Two equal rooms joined by three doors

The hard box 0 < x < 30, 0 < y < 12 has a thin hard wall at x = 15, open for 0 < y < 1, 2 < y < 5 and 7 < y < 12. Bound the lowest levels of the continuum −∇².

Bounds, including those on the lowest level's shift, are rounded outwards (lower ones down, upper ones up). Gaps and the shift come from the printed numbers.

Without the wall, the first levels are 29π²/3600 = 0.07951 and 41π²/3600 = 0.1124038. With the doors shut, the first is 41π²/3600 = 0.1124038. At energy E, the mode sin qy with q = mπ/12 has κ = √(q² − E), and with unit value at the wall and zero at both ends, its slope drops there by D = 2κ coth 15κ.

Weinstein's method lowers the levels by relaxing ψ = 0 on the wall to the single condition ∫gψ dy = 0. Take g = 2 on (1, 1.25), 2 on (1.25, 1.75), 7 on (1.75, 2), 11 on (5, 5.25), 5 on (5.25, 6.75) and 12 on (6.75, 7), so that G = ∫g sin qy dy = [2 cos(q) + 5 cos(7q/4) − 7 cos(2q) + 11 cos(5q) − 6 cos(21q/4) + 7 cos(27q/4) − 12 cos(7q)]/q. At E = 0.105:

m | κ | D | G | G²/D ≤
1 | 0.190948i | −1.341 | 14.403 | −154.6
2 | 0.4113 | 0.8226 | 2.326 | 6.6
3 | 0.7154 | 1.431 | −8.469 | 50.2
4 | 0.9958 | 1.992 | 3.259 | 5.4
5 | 1.2683 | 2.537 | 11.223 | 49.7
6 | 1.537 | 3.074 | 1.272 | 0.6
7 | 1.8037 | 3.607 | −4.862 | 6.6
8 | 2.069 | 4.138 | −0.635 | 0.1
9 | 2.334 | 4.668 | −0.288 | 0.1
10 | 2.598 | 5.196 | −2.432 | 1.2

The later terms add at most 18.6, for a total of at most −15.5. A negative total means that the constraint removes the one level below E, so λ₁ ≥ 0.105. From above, let ψ solve −∇²ψ = Eψ in each room. Across the doors it is piecewise linear, with 0 at the ends and 0 at 0.5, 3 at 2.5, 5 at 3.5, 4 at 4.5, 5 at 7.5 and 6 at 9.5. Its transform is F = [−6 sin(2q) + 4 sin(5q/2) + 3 sin(7q/2) + 7 sin(9q/2) − 8 sin(5q) − 10 sin(7q) + 19/2 sin(15q/2) + 29/10 sin(19q/2)]/q². At E = 0.107:

m | κ | D | F | F²D ≤
1 | 0.196115i | −1.9362 | 20.9788 | −852.1
2 | 0.40885 | 0.8177 | −7.308 | 43.7
3 | 0.7140 | 1.428 | 12.866 | 236.4
4 | 0.9948 | 1.990 | −4.904 | 47.9
5 | 1.2675 | 2.535 | −10.416 | 275.1
6 | 1.5364 | 3.073 | −1.081 | 3.6
7 | 1.803 | 3.606 | 2.125 | 16.3
8 | 2.0687 | 4.137 | 1.165 | 5.7
9 | 2.3334 | 4.667 | 0.651 | 2.0
10 | 2.5975 | 5.195 | 1.317 | 9.1

The later terms add at most 116.9, for a total of at most −95.4. This has the sign of ∫|∇ψ|² − Eψ², so λ₁ ≤ 0.107. With several functions of each kind the sums become matrices, whose negative eigenvalues count the levels. The first row below starts afresh, with a constant g on each piece of wall and a single hat function in each door, and later rows subdivide these, most finely near the wall's tips. Levels that the first row already fixes to within 0.05% are left out.

functions g, ψ | λ₁ | λ₃ | λ₅ | λ₁'s gap/shift | time
2, 3 | 0.1051 to 0.1081 | 0.214 to 0.226 | 0.295 to 0.307 | 46% | 0.2 s
10, 10 | 0.10566 to 0.10620 | 0.2165 to 0.2186 | 0.3016 to 0.3032 | 8.3% | 0.3 s
18, 23 | 0.10581 to 0.10594 | 0.2170 to 0.2176 | 0.3020 to 0.3024 | 2.0% | 0.4 s
38, 50 | 0.105864 to 0.105877 | 0.2172 to 0.2174 | 0.3021 to 0.3022 | 0.20% | 0.8 s

The shift of λ₁ from the shut room is 0.006526 to 0.006540, and the table divides by the first. This shift is also the splitting from the lowest odd state, since that ignores the doors.